Quantum bond vibrations in pentadienyl, C₅H₇

In a Su–Schrieffer–Heeger model without Coulomb terms, 5 π electrons in all, each of spin ½, move on 5 carbon atoms, bonded along 1–2–3–4–5. The one-electron matrix h has −t on each of the 4 bonds, and each t is the coordinate of its own untruncated oscillator, with the potential (t − 1)²/κ and the quantum ω. In units of an unstrained bond's hopping, κ = 0.4 and ω = 0.1. Enclose the ground energy E, counted from the free oscillators' zero-point energy.

Bounds are rounded outwards (lower ones down, upper ones up), and both terms of a bond's energy are rounded so as to lower it. The tables' gaps come from the printed numbers.

At t = 1, det(x + h) = x(x − 1)(x + 1)(x² − 3). The occupied Hückel levels are −1.732, −1.000, 0, the last singly, which give −5.464. A Lewis structure that doubles 2–3, 4–5, at t = 1.4, gives E ≤ −2·2.4 = −4.8.

At any geometry the electrons' energy is at least −tr|X|, with X = h − μ, and tr|X| ≤ tr(A + XA⁻¹X)/2 for every matrix A > 0. That is quadratic in the t's, so H lies above a set of softened harmonic oscillators. For μ = 0 and a diagonal A, each atom adds −A/2. A bond gains −ct², with c the mean of 1/A on its two atoms, and its ground energy is −c/(1 − κc) + (ω/2)(√(1 − κc) − 1).
A = 1.7, as in McClelland's bound, gives E ≥ −5·0.85 − 4(0.7693 + 0.0063) = −7.3524. Better, take A = 1.4 on the two atoms with one bond and 1.8 on the three atoms with two bonds:
two bonds of type 1–2: c = 40/63, 1 − κc = 47/63, energy −0.8511 − 0.0069
two bonds of type 2–2: c = 5/9, 1 − κc = 7/9, energy −0.7143 − 0.006
So E ≥ −(2·1.4 + 3·1.8)/2 − 2·0.858 − 2·0.7203 = −7.2566.

From above, relaxing the bonds to t = 1 + κp, with p the bond order, moves the levels to −2.18, −1.32, 0, at an elastic cost of 0.769. From the unrounded levels, that determinant gives E ≤ −6.2308, and mixing in states with one phonon and one electron–hole pair gives E ≤ −6.2406 (20 ms). The tables give upper minus lower bound relative to the upper bound's gain over Hückel, here 0.7766. The choice A = |X|, with μ at the Fermi level, makes the inequality exact at one geometry, but here μ lies on the half-filled level, so |X| is singular. The first two rows are worked above, and the last bound is a separate certificate with a full matrix A.
A | E ≥ | gap
a number | −7.3524 | 143%
by number of bonds | −7.2566 | 131%
optimized (8 ms) | −6.4040 | 21%

The optimized A leaves frequencies of 0.34, 0.38, 0.87, 0.89 times ω. Against the determinant it loses 0.1732, 56% of that in the potential's minimum and 44% in zero-point energy, while the phonon admixture gains 0.0098. Uncertified:
bonds | relaxed t | mean t in the lower bound
1–2, 4–5 | 1.32 | 1.32
2–3, 3–4 | 1.22 | 1.22

one change | range of relaxed t | E ≥, optimized A | E ≤ | gap
ω = 0.03 | as above | −6.345 | −6.233 | 15%
ω = 0.3 | as above | −6.530 | −6.257 | 34%
ω = 0.5 | as above | −6.632 | −6.270 | 45%
ω = 1 | as above | −6.844 | −6.296 | 66%
κ = 0.1 | 1.06 to 1.08 | −5.726 | −5.658 | 35%
κ = 0.2 | 1.11 to 1.16 | −5.955 | −5.852 | 27%
κ = 0.3 | 1.17 to 1.24 | −6.180 | −6.046 | 23%
κ = 1.2 | 1.64 to 1.99 | −8.219 | −7.796 | 18%
κ = 1.5 | 1.79 to 2.25 | −8.915 | −8.381 | 18%